The ground-state spin of Fe₁₃ as a 13-site fragment of the kagome lattice

All 13 sites are Fe³⁺ (s = 5/2). H = Σ J Sᵢ·Sⱼ over 19 bonds (model values, cm⁻¹):
J = 40 on 1–2, 1–5, 2–3, 2–5, 3–4, 3–6, 4–6, 5–7, 6–10
J = 10 on 5–8, 6–9, 7–8, 8–9, 8–11, 9–10, 9–11, 11–12, 11–13, 12–13
Without diagonalizing, which total spin from 1/2 to 65/2 has the least energy E(S)? M is the total Sᶻ.

Bounds are rounded outwards (lower ones down, upper ones up). Differences and the percentage come from the printed bounds.

Lieb–Mattis fails on the loop 1–2–5–1, with its 3 antiferromagnetic bonds. A best collinear state turns 2, 5, 6, 11 down and frustrates 2–5, 3–4, 7–8, 8–9, 9–10, 12–13, for an energy −2875 + 2×750 = −1375 and |M| = 25/2. Others tie with it at |M| = 5/2 and 15/2. A matrix-product state certifies E(3/2) ≤ −2062. Any sector with a lower bound above that is out.

Split H − 92.5M into solvable pieces, whose minima add up to a lower bound. S(A) sums the spins on the sites A, and a ⊗ b → c gives the sizes of two spins and of their sum. M′ is a piece's own M:
  40 S₂·S₃ − 40M′ is least at 5/2 ⊗ 5/2 → 0: 40×(−8.75) − 40×0 = −350
  30 S₅·S₇ − 15M′ is least at 5/2 ⊗ 5/2 → 0: 30×(−8.75) − 15×0 = −262.5; likewise S₆·S₁₀
  3 S₈·S₉ − 15M′ is least at 5/2 ⊗ 5/2 → 4: 3×1.25 − 15×4 = −56.25
  6 S₁₂·S₁₃ − 31.5M′ is least at 5/2 ⊗ 5/2 → 5: 6×6.25 − 31.5×5 = −120
  3 S₁₁·S(8,12,13) − 21M′ is least at 5/2 ⊗ 15/2 → 6: 3×(−15.25) − 21×6 = −171.75; likewise S₁₁·S(9,12,13)
  20 S(1,2,5)² − 52.5M′ is least at spin 1/2: 20×0.75 − 52.5×(1/2) = −11.25; likewise S(3,4,6)²
  5 S(5,7,8)² − 25M′ is least at spin 3/2: 5×3.75 − 25×(3/2) = −18.75; likewise S(6,9,10)²
  3.5 S(8,9,11)² − 31.5M′ is least at spin 7/2: 3.5×15.75 − 31.5×(7/2) = −55.125
  2 S(11,12,13)² − 19M′ is least at spin 9/2: 2×24.75 − 19×(9/2) = −36
Bonds in several pieces get their full J: 30 + 10 = 40 on 5–7; 7 + 3 = 10 on 8–9, 8–11; 4 + 2×3 = 10 on 11–12; 6 + 4 = 10 on 12–13 (and bonds equivalent by symmetry). The pieces' fields total 52.5 on 1, 4; 52.5 + 40 = 92.5 on 2, 3; 52.5 + 25 + 15 = 92.5 on 5, 6; 25 + 15 = 40 on 7, 10; 31.5 + 25 + 21 + 15 = 92.5 on 8, 9; 31.5 + 2×21 + 19 = 92.5 on 11, 12, 13. The field missing on single spins costs at most 2×40×(5/2) + 2×52.5×(5/2) = 462.5. Subtract the squares' s(s+1) terms, 1456.875. The sum is −350 − 2×262.5 − 56.25 − 120 − 2×171.75 − 2×11.25 − 2×18.75 − 55.125 − 36 − 462.5 − 1456.875 = −3465.25, so at M = S, E(S) ≥ −3465.25 + 92.5S. That reaches −2062 at S ≈ 15.17, and excludes S ≥ 31/2.

A moment bound minimizes ⟨H⟩ requiring only ⟨O†O⟩ ≥ 0 for spin polynomials O of a given degree (at degree 3, scalars and vectors on connected sites), and that S² acts as S(S+1) in the moments used. Optimality adds two facts about a sector's lowest state: ⟨[H, Sᵢ·Sⱼ×Sₖ]⟩ = 0, and ⟨[O, [H, O]]⟩ ≥ 0 for O = Σ c Sᵢ·Sⱼ. Certified bounds on E(S) (costs are for S = 3/2), with a dash where one wasn't run:
S | multiplets | degree 1 (37 moments, <0.1 s) ≥ | degree 2 (1241, 2 s) ≥ | + optimality (1241, 3 s) ≥ | + degree 3 (4141, 25 s) ≥ | trial ≤
1/2 | 2.1×10⁷ | −2384.4 | −2101.0 | −2095.7 | −2075.3 | −2061.8
3/2 | 4.0×10⁷ | −2384.4 | −2100.8 | −2095.7 | −2075.2 | −2062.0
5/2 | 5.6×10⁷ | −2384.4 | −2100.0 | −2094.8 | −2074.4 | −2056.5
7/2 | 6.9×10⁷ | −2384.4 | −2098.2 | −2093.0 | −2072.5 | −2053.7
9/2 | 7.7×10⁷ | −2384.4 | −2094.9 | −2089.6 | −2069.2 | −2051.8
11/2 | 8.1×10⁷ | −2384.4 | −2089.3 | −2084.0 | −2063.7 | −2047.3
13/2 | 8.0×10⁷ | −2384.4 | −2080.9 | −2075.6 | −2055.3 | –
15/2 | 7.6×10⁷ | −2383.5 | −2069.0 | −2063.8 | – | −2031.0
17/2 | 6.9×10⁷ | −2378.5 | −2053.3 | – | – | –
19/2 | 6.1×10⁷ | −2369.1 | −2033.5 | – | – | –
21/2 | 5.1×10⁷ | −2355.4 | −2009.3 | – | – | –
23/2 | 4.2×10⁷ | −2337.2 | −1980.4 | – | – | –
25/2 | 3.3×10⁷ | −2314.6 | −1944.9 | – | – | –
27/2 | 2.5×10⁷ | −2287.6 | −1884.9 | – | – | –
29/2 | 1.8×10⁷ | −2254.2 | −1801.9 | – | – | –
The spins not listed are already excluded.

Degree 1 removes none; degree 2 removes S = 17/2 to 29/2; optimality removes none; degree 3 removes S = 13/2. E(3/2) is enclosed to 13.2 cm⁻¹ (0.64% of 2062). The bounds don't decide among S = 1/2 to 11/2 and 15/2. The trial energy for S = 1/2 is 0.2 cm⁻¹ above that for 3/2, and E(1/2) is enclosed to 13.5.

Uncertified mean ⟨Sᶻᵢ⟩ at M = S = 3/2 in the last relaxation (trial state in brackets): 0.59 (0.05) on {1,4}, −0.01 (0.01) on {2,3}, −0.56 (−0.05) on {5,6}, 0.54 (−0.06) on {7,10}, 0.18 (0.81) on {8,9}, −0.36 (−1.48) on {11}, 0.19 (0.74) on {12,13}. Over all sites they add up to M, apart from rounding.